Lattice gas on the cubic lattice of linked octahedra, with a hard core, V₂ and V₃

The infinite cubic lattice of linked octahedra consists of the integer points (x, y, z) with exactly two coordinates divisible by 3, with metric R² = x² + y² + z². Each site has an occupation n = 0 or 1, and H = Σ V nᵢnⱼ, counting each pair once, with couplings labelled by symmetry class. No two particles may form a pair of class 1.

class | R² | example | pairs per site
1 | 1 | (1,0,0) to (2,0,0) | 1/2
2 | 2 | (1,0,0) to (0,1,0) | 2
3 | 4 | (−1,0,0) to (1,0,0) | 1/2

Bound the least energy per site E₀ at each density θ from 0 to close packing, for (V₂, V₃) = (4, 1), (10, −7) and (1, 1).

With spatial averages θ = ⟨n⟩ and P = ⟨nᵢnⱼ⟩, the energy per site is E = 2V₂P₂ + (1/2)V₃P₃. An inequality that holds in every state of a small cluster can be averaged over all the cluster's symmetry images. That makes it a linear constraint on these moments in any configuration, periodic or not. Below, a, b, c, … are the values on a cluster's sites, in order, and brackets give the classes of their pairs. Coexisting domains of two structures attain the chord between their points (θ, E). Kanamori's method proves a chord to be E₀ by writing E minus the chord as a sum of nonnegative terms.

For (4, 1), E = 8P₂ + (1/2)P₃. A search of periodic cells suggests these structures, with moments (θ, P₂, P₃):
I: the empty lattice; (0, 0, 0); E = 0
II: particles only where y ≡ 2 mod 3 (6-site cell, space group P4mm); (1/6, 0, 0); E = 0
III: particles only at (0,0,−1), (2,0,0), (0,0,1), (1,0,3), with periods (3,3,0), (3,0,3), (0,3,3) (12-site cell, space group I4/mcm); (1/3, 0, 1/3); E = 1/6
IV: particles only at (0,0,−1), (2,0,0), (0,1,0), (0,0,1), (1,0,3), (0,1,3), with periods (3,3,0), (3,0,3), (0,3,3) (12-site cell, space group I4cm); (1/2, 1/6, 1/3); E = 3/2

Chord I–II is exact, as E = 8P₂ + (1/2)P₃ ≥ 0.
On the regular octahedron a (0,0,−1), b (0,−1,0), c (−1,0,0), d (1,0,0), e (0,1,0), f (0,0,1) [ab, ac, ad, ae, bc, bd, bf, ce, cf, de, df, ef in class 2; af, be, cd in 3], the integer N = a+b+c+d+e+f has ⟨N⟩ = 6θ and ⟨N²⟩ = 6θ + 24P₂ + 6P₃, so (N−1)(N−2) ≥ 0 gives L₁ = 1 − 6θ + 12P₂ + 3P₃ ≥ 0.
Chord II–III is exact, as E − (θ − 1/6) = (1/6)L₁ + 6P₂ ≥ 0.
On the equilateral triangle a (1,0,0), b (0,1,0), c (0,0,1) [all pairs in class 2], (a+b+c−1)(a+b+c−2) ≥ 0 gives L₂ = 1 − 3θ + 3P₂ ≥ 0.
On the sites of L₁, N = a+b+c+d+e+f has ⟨N⟩ = 6θ and ⟨N²⟩ = 6θ + 24P₂ + 6P₃, so (N−2)(N−3) ≥ 0 gives L₃ = 1 − 4θ + 4P₂ + P₃ ≥ 0.
Chord III–IV is exact, as E − (8θ − 5/2) = 2L₂ + (1/2)L₃ ≥ 0.
On (1,0,0), (2,0,0) [excluded], L₄ = ⟨(1−a)(1−b)⟩ = 1 − 2θ ≥ 0.
Also 1/2 − θ = (1/2)L₄, so IV is close-packed.

So at chemical potential μ the ground state has θ = 1/6 for 0 < μ < 1 and θ = 1/3 for 1 < μ < 8. A linear program at fixed θ also bounds E₀, starting from the range that the one-site moment leaves each term alone (Fréchet's inequalities). The table gives its bound at the θ of II, III and IV as larger clusters are admitted, and the worst gap there, relative to |E| = 3/2 of IV.

θ | 1/6 | 1/3 | 1/2 | gap
each term alone (Fréchet) | 0 | 0 | 0 | 100%
plus L on ≤ 2 sites | 0 | 0 | 0 | 100%
plus L on ≤ 3 sites | 0 | 0 | 4/3 | 11%
plus L on ≤ 6 sites | 0 | 1/6 | 3/2 | 0

For (10, −7), E = 20P₂ − (7/2)P₃. The candidates are:
I: θ = 0, E = 0
III: θ = 1/3, E = −7/6
V: particles only where x + 3y + z ≡ 0, 1, 5 mod 6 (12-site cell, space group I4/mmm); (1/2, 1/6, 1/2); E = 19/12

On (−1,0,0), (1,0,0) [in class 3], L₅ = ⟨a(1−b)⟩ = θ − P₃ ≥ 0.
Chord I–III is exact, as E + (7/2)θ = (7/2)L₅ + 20P₂ ≥ 0.
Chord III–V is exact, as E − ((33/2)θ − 20/3) = (20/3)L₂ + (7/2)L₅ ≥ 0.
So θ = 1/3 for −7/2 < μ < 33/2. At θ = 1/2 the linear program's bound, with Fréchet's inequalities always kept, drops from 19/12 to 3/4 without L₂. No other single L matters there.

For (1, 1), E = 2P₂ + (1/2)P₃. The candidates are:
I: θ = 0, E = 0
II: θ = 1/6, E = 0
VI: particles only where y + z ≡ 1 mod 3 (6-site cell, space group Amm2); (1/3, 1/12, 0); E = 1/6
VII: particles only where x − y + z ≡ 1 mod 3 (6-site cell, space group R3m); (1/2, 1/4, 0); E = 1/2

Chord I–II is exact, as E = 2P₂ + (1/2)P₃ ≥ 0.
Chord II–VI is exact, as E − (θ − 1/6) = (1/6)L₁ ≥ 0.
Chord VI–VII is exact, as E − (2θ − 1/2) = (1/2)L₃ ≥ 0.
So θ = 1/6 for 0 < μ < 1 and θ = 1/3 for 1 < μ < 2. At θ = 1/2 the linear program's bound drops from 1/2 to 1/3 without L₃. No other single L matters there.

The searches whose results were kept took 0.4 s.